Particular solutions in a convex pentagon

The vertices are A(0, 0), B(3, 1), C(2, 3), D(1, 3) and E(0, 2), anticlockwise. Enclose the lowest eigenvalues of the continuum −∇² with hard walls.

Bounds are rounded outwards (lower ones down, upper ones up), and the relative error ε is rounded up.

In polar coordinates about a corner, with θ = 0 on the next side and continuous across the polygon, write [ν] = J_ν(1.83r) sin νθ. If ν is a multiple of 180°/angle, this vanishes on both adjacent sides. The sum u of the terms below solves −∇²u = 1.83²u exactly, and is fitted to be small on the walls. Every fit starts from an accurate finite-element estimate of the level.

corner | angle | terms | r, θ at (1.2, 1.6) | value there
A | 71.57° | −1.16[2.515] − 1.96[5.030] | 2.000, 34.7° | −0.546
B | 81.87° | −1.55[2.199] − 1.72[4.397] | 1.897, 45.0° | −0.644
C | 116.57° | 2.92[1.544] − 2.38[3.088] + 1.74[4.633] | 1.612, 60.3° | 1.394
D | 135° | 0.74[4/3] − 1.21[8/3] + 1.81[4] + 5.25[16/3] | 1.414, 53.1° | −0.017
E | 135° | 1.95[4/3] + 2.17[8/3] + 2.74[4] + 4.67[16/3] | 1.265, 71.6° | 0.812

side | u at its midpoint, corner by corner | proved bound on its size along the side
AB | 0.8185 − 1.5642 + 0.7521 = 0.0064 | 0.019
BC | −0.650 + 0.920 − 0.255 = 0.015 | 0.021
CD | 0.6346 − 0.5215 − 0.1098 = 0.0033 | 0.014
DE | 0.1646 − 0.4152 + 0.2527 = 0.0021 | 0.017
EA | 0.6850 − 1.3734 + 0.6820 = −0.0064 | 0.012

On the disc of radius 1.1 about (1.2, 1.6), the angular mean of u is 0.999 J₀(1.83r), whose square integrates to 0.999²π×1.1²(J₀² + J₁²), with J₀ = 0.216 and J₁ = 0.576 at the rim. So ‖u‖ ≥ 1.19. Then ε = (wall maximum)√area/‖u‖ ≤ 0.021√6/1.19 ≤ 0.044, and Moler–Payne puts a level between 1.83²/(1 ± ε), in [3.20, 3.51]. It is λ₁, since finite elements prove λ₂ ≥ 7.57. Longer sums, with the wavenumber refitted, give:

terms | relative error ε | lower | upper | time
16 | 0.037 | 3.21 | 3.47 | 0.1 s
24 | 0.0019 | 3.336 | 3.350 | 0.1 s
32 | 7.4×10⁻⁵ | 3.34252 | 3.34303 | 0.2 s
40 | 8.8×10⁻⁶ | 3.342743 | 3.342803 | 0.4 s
48 | 3.9×10⁻⁷ | 3.3427716 | 3.3427743 | 0.4 s

With one corner left out and all 32 terms placed at the others, ε is 0.016 without E (ν = 4/3), 0.012 without D (ν = 4/3), 0.0062 without C (ν = 1.544), 0.00056 without B (ν = 2.199) and 0.00043 without A (ν = 2.515).

Higher levels are enclosed in the same way, and numbered by finite-element bounds on their neighbours.

level | the one before ≤ | the next ≥ | ε, 48 terms | enclosure
2 | 3.35 | 8.79 | 5.0×10⁻⁷ | 7.6452188 to 7.6452265
3 | 7.65 | 13.2 | 8.0×10⁻⁷ | 8.883681 to 8.883697
4 | 8.89 | 14.7 | 1.6×10⁻⁶ | 13.469291 to 13.469335